Onsager's bound for 90 line charges in a round harmonic trap

90 classical line charges (or point vortices) move in a plane: 30 of kind A (charge q = 1, stiffness s = 1), 8 of kind B (charge q = 2, stiffness s = 2), 12 of kind C (charge q = 1, stiffness s = 3) and 40 of kind D (charge q = 2, stiffness s = 4). A pair at distance r has the energy −qq′ ln r, and the trap gives each particle qsρ²/2, where ρ is its distance from the centre. Enclose the lowest energy E₀.

Bounds are rounded outwards (lower ones down, upper ones up). Percentage gaps come from the printed bounds.

Onsager's idea is to smear each charge over a disc of radius a. By Newton's theorem that can only lower the repulsions, and it adds the self-energy q²(1/8 − ½ ln a). The result is a charged fluid, whose energy is convex in its density, so it can't lie below the fluid's equilibrium.

The fluid. A layer that encloses the charge y balances at ρ² = y/s, and adds (y/2)(1 − ln(y/s)) per unit charge, whose integral is y²(3/8 − ¼ ln(y/s)). Stiffer kinds lie inside, with empty gaps between them.
kind | y | ρ | energy
D | 0 to 80 | 0 to 4.472 | −2393.17
C | 80 to 92 | 5.164 to 5.538 | −1215.98
B | 92 to 108 | 6.782 to 7.348 | −2330.47
A | 108 to 138 | 10.392 to 11.747 | −7038.06
The total is −12977.68.

Smearing also raises a particle's trap energy by (1/4)qsa². The two costs are least at a² = q/s, when the disc has the fluid's density, and then total q²(3/8 − ½ ln a). The table uses the unrounded a.
kind | a | cost each | cost in all
A | 1 | 0.375 | 11.25
B | 1 | 1.5 | 12.00
C | 0.5774 | 0.64965 | 7.80
D | 0.7071 | 2.19315 | 87.73
Subtracting 118.78 gives E₀ ≥ −13096.5.

The best of 300 numerical descents gives −13096.5 ≤ E₀ ≤ −13081.9. Its particles lie at these ρ:
kind | fluid | crystal | 2a | median distance to the nearest particle of any kind
A | 10.39–11.75 | 30 at 11.02–11.10 | 2.00 | 2.31
B | 6.78–7.35 | 8 at 6.99–7.01 | 2.00 | 2.40
C | 5.16–5.54 | 12 at 5.37–5.38 | 1.15 | 1.62
D | 0.00–4.47 | 1 at 0.01, 7 at 1.39–1.45, 13 at 2.50–2.72, 19 at 3.78–3.96 | 1.41 | 1.25

Overlapping discs account for 0.7% of the gap (uncertified, from unrounded values): 72 DD pairs within 1.41, the closest at 1.21. The rest is the smeared crystal's energy above the fluid's. Relative to Σq² = 234, the gap is 6.2%. Other shapes, each at its best size, do no better:
smearing | lower bound | gap
hollow rings | −13107.8 | 11%
Gaussian clouds | −13101.0 | 8.2%
discs of one radius, 0.748 | −13099.4 | 7.5%